Rabi model: lowest level of a sector

A doublet (σz = ±1, σ₊ = σ₋† = |↑⟩⟨↓|) couples to an untruncated oscillator a. In units of a's quantum,
H = a†a + 0.5σz + 0.4(a + a†)(σ₊ + σ₋).
Enclose the lowest energy E among the states that H connects to |0,↓⟩ (no quanta).

Bounds are rounded outwards (lower ones down, upper ones up). Gaps, misses and percentage errors come from the printed numbers.

aσ₊ annihilates |0,↓⟩, and a†σ₊ and a†σ₋ alternately generate |0,↓⟩, |1,↑⟩, |2,↓⟩, |3,↑⟩, |4,↓⟩, …. In this chain d(n) = ⟨n|H|n⟩ and β(n) = ⟨n−1|H|n⟩², counting sites from 0.
|2j,↓⟩: d(2j) = 2j − 0.5, β(2j) = 0.16(2j).
|2j+1,↑⟩: d(2j+1) = (2j+1) + 0.5 = 2j + 1.5, β(2j+1) = 0.16(2j+1).
Thus d = −0.5, 1.5, 1.5, 3.5, 3.5, 5.5, 5.5, 7.5, … and β = 0, 0.16, 0.32, 0.48, 0.64, 0.8, 0.96, 1.12, ….

For any weight q > 0, a link can lower the energy by at most qψ(n)² + (β/q)ψ(n−1)², by a completed square. So H ≥ diag R, with R(n) = d(n) − q(n) − β(n+1)/q(n+1) and q(0) = 0. The weights q(2j) = 2j and q(2j+1) = 2j+1 give
R(2j) = 2j − 0.5 − 2j − 0.16 = −0.66,
R(2j+1) = 2j + 1.5 − (2j+1) − 0.16 = 0.34.
So R = −0.66, 0.34, −0.66, 0.34, −0.66, … and E ≥ R(0) = −0.66.

Now keep sites 0 to 3 exact. For the tail, q(2j) = 0.8(2j) and q(2j+1) = 0.8(2j+1) give
R(2j) = 2j − 0.5 − 0.8(2j) − 0.2 = 0.4j − 0.7,
R(2j+1) = 2j + 1.5 − 0.8(2j+1) − 0.2 = 0.4j + 0.5.
Beyond site 3, R(n) ≥ R(4) = 0.1 ≥ x = −0.5835, so there the pivots of H − x, eliminated inwards by p(n) = d(n) − x − β(n+1)/p(n+1), are at least q(n). From q(4) = 3.2, rounding down:
p(3): 4.0835 − 0.64/3.2 → 3.8835
p(2): 2.0835 − 0.48/3.8835 → 1.9599
p(1): 2.0835 − 0.32/1.9599 → 1.9202
p(0): 0.0835 − 0.16/1.9202 → 0.0001
All are positive, so E ≥ −0.5835. The state ψ = (100, −21, 6, −1) has Σψ² = 10478 and Σdψ² = −5000 + 661.5 + 54 + 3.5 = −4281, and the links subtract 2(2100√0.16 + 126√0.32 + 6√0.48) ≥ 1830.8, so ⟨H⟩ ≤ (−4281 − 1830.8)/10478 ≤ −0.5832.

The coupling lowers the level by S = d(0) − E ≈ 0.0833. Each row is a separate certificate, whose pivots keep more digits than the worked ones.
last site kept | lower (pivots) | upper (chain cut there) | gap/S | time
1 | −0.5849 | −0.5770 | 0.095 | 4 ms
2 | −0.58361 | −0.58293 | 0.0082 | 4 ms
3 | −0.583332 | −0.583310 | 2.6e-4 | 3 ms
4 | −0.58332763 | −0.58332675 | 1.1e-5 | 3 ms
5 | −0.583327333 | −0.583327313 | 2.4e-7 | 3 ms

The bound −0.66 misses by 92% of S, of which 54% is ⟨R⟩ − R(0) and 46% the dropped squares. Uncertified, ⟨a†a⟩ ≈ 0.0487 and ⟨σz⟩ ≈ −0.917.

Second-order perturbation theory about site 0 gives −0.5 − 0.16/2 ≈ −0.5800, which is too high by 4.0% of S. Fourth order adds (0.16/2²)(0.16/2 − 0.32/2) ≈ −0.0032, and the sum, −0.5832, is too high by 0.15% of S. Without the odd links (rotating-wave approximation) the lowest level is the unpaired |0,↓⟩, at −0.5, which is too high by 100% of S.

With the couplings scaled by λ, new round weights, and the miss and S taken from each row's upper bound:
λ | bound from the least R | E | its miss/S
0.25 | −0.51000 | [−0.50502, −0.50501] | 100%
0.5 | −0.5400 | [−0.5203, −0.5202] | 98%
1.5 | −0.860 | [−0.698, −0.697] | 83%
2 | −1.140 | [−0.879, −0.878] | 69%
3 | −1.940 | [−1.524, −1.523] | 41%